Two biased qubits, and one mode with transverse coupling

With Pauli matrices X, Y, Z and an untruncated oscillator a, in units of a's quantum,
H = 0.5(X₁ + X₂) + 1.5(Z₁ + Z₂) + a†a + (0.8X₁ + 0.4X₂)(a + a†).
Bound the ground energy E from below, by sums of squares and by constraints on the ground state's moments.

Bounds are rounded outwards (lower ones down, upper ones up). Gaps and percentages come from the printed numbers.

H is real. A Ritz state with up to 12 quanta gives E ≤ −3.65832516, which is S ≈ 0.496 below the uncoupled level at −3.162. Dropping the square A†A with A = 0.8X₁ + 0.4X₂ + a leaves −0.8 + 0.5(X₁ + X₂) + 1.5(Z₁ + Z₂) − 0.64X₁X₂, so E ≥ −4.1002, a gap of 0.89 S.

Any other squares A†A may be dropped too, if what remains acts on the qubits alone. Letting A combine a, a† and qubit operators of the same symmetry gives −3.6777, closing 96% of that gap. Further terms in A, the best pair first, with the runners-up in brackets:
X₁X₂a and X₁X₂a†: −3.6602, 99.6% closed (in their place, the pair with X₁a would reach about −3.6615 and that with X₂a −3.6619).
X₁a and X₁a†: −3.658403, 99.98% closed (in their place, the pair with X₂a would reach about −3.658403 and that with iY₂a −3.658514).

Pruned and rounded, such a certificate is H = R + Σ Qᵢⱼvᵢ†vⱼ, with Q positive semidefinite and given by its lower triangle:
v = (X₁, iY₁, Z₁, X₂, iY₂, a, a†),
Q = [0.698; −0.477, 0.533; −0.125, 0.316, 0.281; 0.403, −0.377, −0.185, 0.284; −0.271, 0.303, 0.18, −0.215, 0.173; 0.66, −0.209, 0.152, 0.263, −0.119, 0.908; 0.14, −0.209, −0.152, 0.137, −0.119, 0, 0.092].
Expanding reproduces H's terms with oscillators, here up to adjoints:
X₁a: 0.66 + 0.14 = 0.8
X₂a: 0.263 + 0.137 = 0.4
a†a: 0.908 + 0.092 = 1
iY₁a: 0.209 − 0.209 = 0
Z₁a: 0.152 − 0.152 = 0
iY₂a: 0.119 − 0.119 = 0
What remains is R = −2.061 − 0.132X₁ + 0.546Z₁ + 0.5X₂ + 1.07Z₂ − 0.806X₁X₂ − 0.606Y₁Y₂ + 0.37Z₁X₂, whose lowest eigenvalue gives E ≥ −3.698. This short version closes 91% of the first gap.

Allowing every A that is linear in the oscillator is the same as minimizing ⟨H⟩ over moments of degree 2 with all ⟨A†A⟩ ≥ 0, and gives −3.65832570. An eigenstate also has ⟨[H, O]⟩ = 0.
A ground state has ⟨O†[H, O]⟩ ≥ 0 as well, since O cannot lower its energy. One case limits the fourth moment:
O = a²: ⟨1.6X₁a†²a + 0.8X₂a†²a + 2a†²a²⟩ ≤ 0.

In the table O runs over the products whose commutator fits the degree, and ⟨Oᵢ†[H, Oⱼ]⟩ is a positive matrix.
constraints | moments | lower bound | gap/S | time
degree 2: squares | 51 | −3.65832570 | 1.1e-6 | 20 ms
and [H, O] | 51 | −3.65832527 | 2.2e-7 | 20 ms
and O†[H, O] | 51 | −3.65832527 | 2.2e-7 | 60 ms
degree 4: squares alone | 125 | −3.65832570 | 1.1e-6 | 40 ms
and O†[H, O] for O = a² | 125 | −3.65832553 | 7.5e-7 | 40 ms
and [H, O] | 125 | −3.65832526 | 2.0e-7 | 60 ms
and O†[H, O] | 125 | −3.65832518* | 4.0e-8 | 0.2 s
*Proved, but the solver was too inaccurate to tell whether these constraints give more.
Squares of degree 4 alone gain nothing, as their quartic terms cannot cancel. The solver's residuals are bounded with the ground state's ‖aᵏψ‖ ≤ 1.2ᵏ, which follows from taking those powers for O. Maximizing ⟨H⟩ under the last row's constraints gives E ≤ −3.6583251 with no trial state.

With ⟨H⟩ held below the Ritz bound, the sixth row encloses these moments of the equal mixture of ground states:
moment | first row's optimum (uncertified) | proved
⟨X₁⟩ | −0.695 | [−0.6954, −0.6953]
⟨Z₁⟩ | −0.672 | [−0.6719, −0.6718]
⟨X₂⟩ | −0.575 | [−0.5754, −0.5753]
⟨Z₂⟩ | −0.801 | [−0.8006, −0.8005]
⟨X₁a⟩ | −0.654 | [−0.6545, −0.6543]
⟨X₂a⟩ | −0.532 | [−0.5318, −0.5317]
⟨a²⟩ | 0.736 | [0.7361, 0.7363]
⟨a†a⟩ | 0.658 | [0.6579, 0.6580]